The best order of 5 unequal ions on a ring

5 classical particles move on a circle of radius 1: 1 of kind A (charge q = 2), 1 of kind B (charge q = 3), 1 of kind C (charge q = 4), 1 of kind D (charge q = 6) and 1 of kind E (charge q = 9). A pair at chord distance r adds qq′/r. Find the order in the ground state, and enclose its energy E₀.

Bounds, including the cost of other orders, are rounded outwards (lower ones down, upper ones up), and the closest rival's energy down and its slack up. Percentages come from the printed bounds.

Clusters first. Each pair is best off diametrically opposite, which gives AB 1 × 3, AC 1 × 4, AD 1 × 6, AE 1 × 9, BC 1 × 6, BD 1 × 9, BE 1 × 13.5, CD 1 × 12, CE 1 × 18, DE 1 × 27. So E₀ ≥ 107.5. The sum of a triple's three such pair energies has the minimum (certified as below) ABC 14.893 (×1), ABD 20.409 (×1), ABE 28.524 (×1), ACD 24.912 (×1), ACE 34.671 (×1), ADE 46.755 (×1), BCD 30.938 (×1), BCE 42.503 (×1), BDE 56.052 (×1), CDE 65.133 (×1). Each pair lies in 3 triples, and dividing the total by 3 gives E₀ ≥ 121.59. The 5 clusters of 4, divided by 3, give 132.77.

In a fixed cyclic order a pair's angle θ stays between 0 and 2π, and with r = 2 sin(θ/2) its energy has a second derivative of at least (1/8)qq′. Under shifts δ with Σqδ = 0, the pairs' Taylor terms ½ × (1/8)qq′(δ − δ′)² add up to (3/2)Σqδ², as Σq = 24. So trial angles with net torques G (per radian) bound their whole order by E ≥ E_trial − Σ (1/6)G²/q. Take ADCBE at 0, 64.2, 140.6, 201.6, 284.4 degrees. For each later particle, a row gives the distance, the pair energy and the torque on that particle, each calculated from the angles.
A₁ | 1.063, 11.29096, 8.9997 | 1.883, 4.248672, 0.7606 | 1.965, 3.054096, −0.2913 | 1.226, 14.684119, −9.4653
D₂ | 1.237, 19.404652, 12.3295 | 1.863, 9.659853, 1.8831 | 1.878, 28.751108, −5.2607
C₃ | 1.015, 11.821766, 10.0347 | 1.901, 18.937088, 3.0948
B₄ | 1.323, 20.413969, 11.5776
particle | G | slack
A₁ | −0.0037 | 1.14×10⁻⁶
D₂ | 0.0478 | 6.35×10⁻⁵
C₃ | −0.0394 | 6.47×10⁻⁵
B₄ | 0.0489 | 0.000133
E₅ | −0.0536 | 5.32×10⁻⁵
The rows' pair energies sum to 33.277847 + 57.815613 + 30.758854 + 20.413969. The minimum for ADCBE is therefore in [142.26596, 142.26629].

trial for ADCBE | lower | upper | gap/E₀
equal spacing | 137.3 | 143.3 | 4.2%
equilibrium rounded to 5° | 142.15 | 142.30 | 0.11%
equilibrium rounded to 1° | 142.253 | 142.271 | 0.013%
equilibrium rounded to 0.1° | 142.26596 | 142.26629 | 0.00023%
Measured from the final upper bound, the cluster bounds leave 24%, 15% and 6.7%.

The closest rival, ACDBE, taken at 0, 54.4, 130.7, 202, 285.4, has the torques 0.017, −0.003, 0.01, −0.013, −0.01, so it can't go below its energy less its slack, 142.2846 − 0.0001 = 142.2845. Certifying all 12 orders (up to rotation and reflection) at their equilibria, in interval arithmetic, took 0.02 s.
rank | order | spacings, each to the nearest degree | E, at least
1 | ADCBE | 64, 76, 61, 83, 76 | 142.26622
2 | ACDBE | 54, 76, 71, 83, 75 | 142.2846
3 | ADBCE | 64, 70, 61, 90, 76 | 142.3228
4 | ACEBD | 54, 89, 83, 71, 62 | 142.391
5 | ABDCE | 49, 70, 77, 90, 74 | 142.406
6 | ABECD | 48, 82, 90, 77, 62 | 142.461
7 | ACBDE | 54, 60, 70, 102, 74 | 142.578
8 | ACBED | 53, 60, 83, 102, 62 | 142.632
9 | ABCDE | 48, 60, 77, 102, 74 | 142.654
10 | ABEDC | 48, 82, 102, 76, 52 | 142.756
11 | ABCED | 47, 60, 89, 102, 62 | 142.779
12 | ABDEC | 47, 69, 102, 89, 53 | 142.822
The first equilibrium's energy is at most 142.26623. So 142.26622 ≤ E₀ ≤ 142.26623, and the ground state is ADCBE. Any inequivalent order costs at least 0.018 more, about 0.013% of E₀.